Stability against breakup of a negative biexciton with hole masses 10 and 1.5 and electron masses 2, 1 and 1

Five point charges move in continuous three-dimensional space, with H = Σ pᵢ²/2mᵢ + Σᵢ<ⱼ qᵢqⱼ/rᵢⱼ and ħ = 1. Particles 1 to 5 have charges +1, −1, +1, −1, −1 and masses 10, 2, 1.5, 1, 1. E is the bottom of the spectrum, at zero total momentum, with identical particles symmetric in space. Labels such as 12 name groups of particles. Is there a bound state, and by how much?

All bounds are rounded outwards (lower ones down, upper ones up). Percentages come from the printed numbers and, except the first trial function's, are rounded down.

By the HVZ theorem the continuum starts at the lowest breakup into two fragments. A trial energy proves binding only against lower bounds on those. A fragment with no attraction counts as 0, and a pair with attraction −g/r and ν = 1/mᵢ + 1/mⱼ has −g²/(2ν). Triples are bounded below by a verified local energy (Barta) or by their pairs, and quadruples by a splitting into triples. Upper bounds come from Gaussians or from their own breakups. Rounded outwards:
12: g = 1, ν = 0.6, energy [−0.83334, −0.83333]
14, 15: g = 1, ν = 1.1, energy [−0.45455, −0.45454]
23: g = 1, ν = 7/6, energy [−0.42858, −0.42857]
34, 35: g = 1, ν = 5/3, energy −0.3
123: [−0.83475, −0.83333], not shown to be below its pair 12
124, 125: [−0.83481, −0.83333], not shown to be below its pair 12
134, 135: [−0.45537, −0.45454], not shown to be below its pair 14
145: [−0.47997, −0.47748], at least 5.0% below its pair 14
234, 235: [−0.42933, −0.42857], not shown to be below its pair 23
345: [−0.31559, −0.31367], at least 4.5% below its pair 34
1234, 1235: [−1.22023, −1.13333]
1245: [−0.87585, −0.83333]
1345: [−0.91126, −0.79055]
2345: [−0.51696, −0.42857]

The breakups, up to symmetry, are:
fragments | their charges | energy
345 + 12 | −1, 0 | [−1.14893, −1.14700]
124 + 35 | −1, 0 | [−1.13481, −1.13333]
1234 + 5 | 0, −1 | [−1.22023, −1.13333]
145 + 23 | −1, 0 | [−0.90855, −0.90605]
234 + 15 | −1, 0 | [−0.88388, −0.88311]
123 + 45 | +1, −2 | [−0.83475, −0.83333]
1245 + 3 | −2, +1 | [−0.87585, −0.83333]
1345 + 2 | 0, −1 | [−0.91126, −0.79055]
134 + 25 | +1, −2 | [−0.45537, −0.45454]
2345 + 1 | −2, +1 | [−0.51696, −0.42857]
245 + 13 | −3, +2 | 0
The threshold is in [−1.22023, −1.14700].

A first trial function is exp(−Σ aᵢⱼrᵢⱼ²), with a₁₂ = 0.78, a₁₄ = a₁₅ = 0.0016, a₂₃ = 0.0014, a₃₄ = a₃₅ = 0.042 and the rest zero. Its kinetic energy is (3/2)Σaν ≈ (3/2)(0.78 × 0.6 + 2 × 0.0016 × 1.1 + 0.0014 × 7/6 + 2 × 0.042 × 5/3) ≈ 0.920. Each ⟨1/r⟩ is √(8/(πΩ)), where Ω is the pair's resistance in a network of conductances aᵢⱼ: Ω₁₂ = 1.280, Ω₁₃ = 223.2, Ω₁₄ = Ω₁₅ = 230.1, Ω₂₃ = 223.7, Ω₂₄ = Ω₂₅ = 230.6, Ω₃₄ = Ω₃₅ = 23.24, Ω₄₅ = 45.87. The potential energy is −1.410 + 0.1068 − 2 × 0.1052 − 0.1067 + 2 × 0.1051 − 2 × 0.3310 + 0.2356 ≈ −1.837. The total, about −0.917, is 25% short of −1.22023.

Sums of such Gaussians, symmetrized and with every aᵢⱼ locally optimized as a random search adds terms, under a growing cap on their widths, give in ball arithmetic the upper bounds U. Margins are relative, and rounded down.
Gaussians | U | margin below −1.22023 | below −1.14700 (no proof) | seconds
1 | −0.966 | −20.9% | −15.8% | 0.07
4 | −1.119 | −8.30% | −2.45% | 0.3
12 | −1.140 | −6.58% | −0.611% | 1
35 | −1.14620 | −6.07% | −0.0698% | 2.3
100 | −1.14851 | −5.88% | 0.131% | 6.3
300 | −1.14952 | −5.80% | 0.219% | 29

The best U is 0.0025 below the fragments' own upper bound, but two upper bounds prove nothing. Binding stays unproved until 1234 + 5 can be shown to lie above −1.14952. A separate splitting of H into triples gives E ≥ −1.6724, so the binding energy is at most 0.526.

In the last trial state (⟨1/r⟩ is rounded so as to raise the energy, and ⟨r⟩ is uncertified):
pairs | qᵢqⱼ | ⟨1/r⟩ | ⟨r⟩ | ⟨r⟩ of the pair alone
12 | −1 | 1.6201 | 0.941 | 0.900
13 | +1 | 0.24361 | 6.41 | –
14, 15 | −1 | 0.22821 | 7.17 | 1.65
23 | −1 | 0.25716 | 6.45 | 1.75
24, 25 | +1 | 0.21045 | 7.26 | –
34, 35 | −1 | 0.41351 | 4.35 | 2.50
45 | +1 | 0.19720 | 6.75 | –